Cutting a 12-site piece of the triangular lattice into fragments: lower bounds in the Hubbard model

The sites, with one orbital each, lie on a triangular grid:

   1
 2   3   4
   5   6   7   8
 9  10      11
      12

The 19 nearest-neighbour bonds are 1–2–3–4, 5–6–7–8, 9–10, 1–3, 2–5, 3–5, 3–6, 4–6, 4–7, 5–9, 5–10, 6–10, 7–11, 8–11 and 10–12. The Hamiltonian is H = −t Σ hᵢⱼ + U Σ nᵢ↑nᵢ↓, where hᵢⱼ = Σσ (c†ᵢσ cⱼσ + h.c.) hops along a bond. Here t = 1 and U = 3, so energies are in units of t.

We bound E₀, the lowest energy of this finite lattice model with 12 electrons, using interacting pieces of at most six sites.

Bounds are rounded outwards (lower ones down, upper ones up), unless marked “about”. Gaps and percentages come from the printed numbers.

From above, the best determinant found, with Sᶻ = 1, gives −8.517 and a Lanczos vector of spin 0 over 853,776 determinants gives E₀ ≤ −9.642, with a hopping energy of −15.0. For a lower bound, put xᵢ = nᵢ − 1 and qᵢ = xᵢ²/2. Since Σxᵢ = 0, the on-site terms equal 3Σqᵢ, and any multiple μΣxᵢ can be subtracted. If H is cut into pieces, E₀ is at least the sum of their lowest eigenvalues, each taken over all electron numbers N and spins S (Anderson's bound).

Start with the bonds. Each term is shared equally among those of the 19 pieces that contain it. Here μ = 0. Like pieces share a row.

piece | how many | N, S | energy ≥
−h₁₂ + (3/2)q₁ + q₂ | 1 | 2, 0 | −1.4704
−h₁₃ + 1.5q₁ + 0.6q₃ | 2 | 2, 0 | −1.5428
−h₂₃ + q₂ + 0.6q₃ | 4 | 2, 0 | −1.6397
−h₃₅ + 0.6(q₃ + q₅) | 3 | 2, 0 | −1.7224
−h₄₇ + q₄ + (3/4)q₇ | 1 | 2, 0 | −1.6098
−h₅,₁₀ + 0.6q₅ + 0.75q₁₀ | 3 | 2, 0 | −1.6908
−h₇₈ + (3/4)q₇ + (3/2)q₈ | 3 | 2, 0 | −1.5151
−h₈,₁₁ + (3/2)(q₈ + q₁₁) | 1 | 2, 0 | −1.3861
−h₁₀,₁₂ + (3/4)q₁₀ + 3q₁₂ | 1 | 2, 0 | −1.2714

So E₀ ≥ −1.4704 − 2×1.5428 − 4×1.6397 − 3×1.7224 − 1.6098 − 3×1.6908 − 3×1.5151 − 1.3861 − 1.2714 = −30.1670. The pieces' ground states disagree: ⟨q₁₀⟩ is 0.144 in {10, 12} but 0.208 in {6, 10} (the symmetry-averaged trial state has 0.167). Moving a little of a term to the piece where it contributes the higher energy raises the sum.

The next table tunes the shares, then adds a free-electron piece that spans the whole graph (its minimum is −Σ|one-electron levels|), and then lets overlapping pieces trade terms Sᵢ·Sⱼ, xᵢxⱼ and longer hops that cancel in the sum. Each entry has its own tuned μ. A piece that lies inside a larger one is dropped.

pieces | how many | sites in each | equal | tuned | free piece | trades | gap/hopping energy | seconds
bonds | 19 | 2 | −30.17 | −30.06 | −15.06 | −15.06 | 36% | 1.2
stars (a site and its neighbours) | 5 | 5–6 | −12.52 | −10.90 | −10.85 | −10.55 | 6.1% | 13
connected triples | 36 | 3 | −19.58 | −14.46 | −12.51 | −12.40 | 18% | 12
connected sets of four | 68 | 4 | −19.05 | −11.52 | −11.39 | −11.18 | 10% | 170

For the stars, the three steps remove 56%, 2% and 10% of the equal shares' gap. Without the free piece, the tuned bonds do worse than simply dropping U, which gives about −17.21.

Here is a whole certificate on the stars, with the shares from the column “free piece” rounded. Here μ = 0.56. A piece's slack is its mean in the trial state less its bound.

piece | copies | N, S | energy ≥ | slack
−0.89h₁₂ − 0.86h₁₃ − 0.79h₂₃ − 0.56h₂₅ − 0.17h₃₄ − 0.55h₃₅ − 0.14h₃₆ − 0.05h₅₆ + 3q₁ + 2.73q₂ + 2.16q₃ + 0.14q₄ + 0.82q₅ + 0.15q₆ − 0.51x₁ − 0.42x₂ − 0.31x₃ + 0.06x₄ − 0.02x₅ + 0.02x₆ | 1 | 6, 1 | −1.928 | 0.257
−0.06h₂₃ − 0.24h₂₅ − 0.17h₃₅ − 0.02h₃₆ − 0.37h₅₆ − 0.56h₅₉ − 0.27h₅,₁₀ − 0.13h₆,₁₀ − 0.26h₉,₁₀ + 0.27q₂ + 0.1q₃ + 1.64q₅ + 0.32q₆ + 1.8q₉ + 0.3q₁₀ − 0.04(x₂ + x₃ + x₆) − 0.27x₅ − 0.28x₉ − 0.19x₁₀ | 1 | 6, 0 | −1.069 | 0.216
−0.63h₃₄ − 0.04h₃₅ − 0.58h₃₆ − 0.8h₄₆ − 0.72h₄₇ − 0.14h₅₆ + 0.01h₅,₁₀ − 0.68h₆₇ − 0.11h₆,₁₀ + 0.74q₃ + 2.79q₄ + 0.12q₅ + 2.21q₆ + 1.16q₇ + 0.07q₁₀ − 0.05x₃ − 0.49x₄ + 0.02x₅ − 0.32x₆ − 0.09x₇ + 0.03x₁₀ | 1 | 5, 1/2 | −1.901 | 0.276
−0.12h₄₇ − 0.11h₆₇ − 0.98(h₇₈ + h₇,₁₁ + h₈,₁₁) + 0.07q₄ + 0.04q₆ + 1.84q₇ + 3(q₈ + q₁₁) + 0.01(x₄ + x₆) − 0.41x₇ − 0.54(x₈ + x₁₁) | 1 | 5, 3/2 | −1.730 | 0.117
−0.15h₅₆ − 0.23h₅₉ − 0.6h₅,₁₀ − 0.58h₆,₁₀ − 0.63h₉,₁₀ − 0.95h₁₀,₁₂ + 0.42q₅ + 0.28q₆ + 1.2q₉ + 2.63q₁₀ + 3q₁₂ − 0.12x₅ − 0.04x₆ − 0.25x₉ − 0.31x₁₀ − 0.53x₁₂ | 1 | 5, 1/2 | −1.873 | 0.132
−0.11(h₁₂ + h₉,₁₀) − 0.14(h₁₃ + h₅,₁₀) − 0.15h₂₃ − 0.2(h₂₅ + h₃₄ + h₄₆) − 0.24h₃₅ − 0.26h₃₆ − 0.16h₄₇ − 0.29h₅₆ − 0.21(h₅₉ + h₆₇) − 0.18h₆,₁₀ − 0.02(h₇₈ + h₇,₁₁ + h₈,₁₁) − 0.05h₁₀,₁₂ − 0.05x₁ − 0.1x₂ − 0.16x₃ − 0.14x₄ − 0.17x₅ − 0.19x₆ − 0.06x₇ − 0.02(x₈ + x₁₁) − 0.03(x₉ + x₁₂) − 0.09x₁₀ | 1 | free | −2.361 | 0.223

So E₀ ≥ −1.928 − 1.069 − 1.901 − 1.730 − 1.873 − 2.361 = −10.862. The slacks add up to 1.221, which is this certificate's gap up to rounding, and 23% of that lies in the piece on {3, 4, 5, 6, 7, 10}. The best entry in the table of all the cuts gives −10.55 ≤ E₀ ≤ −9.642.